⁶¹Zn in the f7/2–p3/2 shell model with a Gaussian force, spin 1/2

⁶¹Zn is modelled as ten protons and eleven neutrons outside an inert ⁴⁰Ca core, in the finite basis of the orbits 0f7/2 and 1p3/2 at ε = 0 and 2.1 MeV. They interact only through the force v exp(−r₁₂²/(0.8 b)²), for oscillator orbitals of length b, with v = −48, −32, −8 and 20 MeV in triplet-even, singlet-even, triplet-odd and singlet-odd states. Bound E, the lowest of the 6 levels with spin I = 1/2.

After allowing for any numerical error, bounds are rounded outwards (lower ones down, upper ones up). Gaps come from the printed numbers, and each set of other percentages is rounded to sum to 100%, counting any unlisted rest.

Diagonal elements of the interaction V, in MeV:
f7/2–f7/2, J = 0…7: −1.67, −0.86, −0.66, −0.66, −0.35, −0.75, −0.25, −1.86
f7/2–p3/2, J = 2…5: −0.51, −0.84, −0.22, −1.77 (T = 0) and −0.86, −0.18, −0.34, −0.13 (T = 1)
p3/2–p3/2, J = 0…3: −1.30, −0.96, −0.47, −1.66
Between J = 0 pairs in f7/2, p3/2, V ≈ [−1.67, −0.56; −0.56, −1.30].

Average over all determinants of protons (f7/2)⁸ (p3/2)², neutrons (f7/2)⁸ (p3/2)³. Pair counts times means of the unrounded V, isospin 0 then 1, are 36·(−1.2025) + 84·(−0.4086) for f7/2–f7/2, 20·(−0.9335) + 60·(−0.3141) for f7/2–p3/2 and 3.75·(−1.4502) + 6.25·(−0.6062) for p3/2–p3/2. With Σε = 10.5, this centroid, taken without regard to spin, is −113.86.

H is the sum over 210 pairs of V + (ε₁ + ε₂)/20, whose lowest eigenvalues, with their (J, T), are at least −2.008 (0, 1), −2.000 (5, 0), −1.858 (7, 0) and −1.808 (3, 0). So E ≥ 210·(−2.008) ≥ −421.68. By Sasaki's bound one pair state holds at most (21 − 1)/2 = 10 pairs, so filling the multiplets gives E ≥ 30·(−2.008) + 110·(−2.000) + 70·(−1.858) ≥ −410.30.

Minimizing ⟨H⟩ over two-body density matrices that obey necessary conditions gives a lower bound. Coupled to good angular momentum, the matrix has 30 entries, with ⟨I²⟩ = 3/4 and ⟨T²⟩ ≥ 3/4. D, Q and G require ⟨O†O⟩ ≥ 0 for O = aa, a†a† and a†a, and T1 and T2 require ⟨O†O + OO†⟩ ≥ 0 for a†a†a† and a†a†a, in blocks labelled by the rank and isospin of O. Where a row's optimum clearly violates a block not yet imposed, one is named.
conditions | blocks, largest size | E ≥ | gap | violated eigenvalue | time
D | 12, 3 | −348.60 | 11310% | G(1, 0): −26 | 30 ms
DQ | 24, 3 | −115.90 | 122% | G(3, 0): −0.029 | 40 ms
DG | 28, 4 | −118.68 | 256% | Q(4, 0): −0.19 | 60 ms
DQG | 40, 4 | −115.49 | 102% | T2(5/2, 1/2): −0.0069 | 60 ms
+T1 | 58, 12 | −115.49 | 102% | T2(5/2, 1/2): −0.0069 | 0.1 s
+T2 | 79, 34 | −115.41 | 99% | – | 0.4 s
From above, diagonalization (90 states, 0.3 s) gives −113.36. So −115.41 ≤ E ≤ −113.36 MeV, with the lower bound from the +T2 row, whose own certificate isn't printed. Gaps to that upper bound are shares of 2.08 MeV, the depth of V's lowest eigenvalue.

In the trial state, the DQG certificate's squares make up its gap of 2.13 MeV (G 60%, Q 40%). Of its 16 G blocks, these matter most. Listed, from unrounded values, are the lowest eigenvalue at the DQ optimum, the MeV lost if the block is dropped, its squares' value in the trial state, and the main transitions in its leading square.
block | eigenvalue | loss | value | transitions
(3, 0) | −0.03 | 0.21 | 1.01 | 61% p3/2→f7/2, 22% f7/2→f7/2, 16% p3/2→p3/2
(1, 0) | −0.01 | 0.023 | 0.18 | 100% f7/2→f7/2
(2, 0) | −0.02 | 0.015 | 0.09 | 93% p3/2→f7/2, 5% f7/2→p3/2

The orbits' occupations (uncertified), and the number of pairs in the fullest J = 0 isotriplet:
optimum | f7/2 | p3/2 | pairs
DQ | 15.66 | 5.34 | 3.47
DQG | 15.78 | 5.22 | 3.16
+T1 | 15.78 | 5.22 | 3.16
+T2 | 15.82 | 5.18 | 3.13
diagonalization | 15.73 | 5.27 | 2.90

With ⟨H⟩ ≤ −113.36 added, the last rung proves that the lowest state has, on average, 14.05 to 16.00 nucleons in f7/2 and 4.99 to 6.95 in p3/2.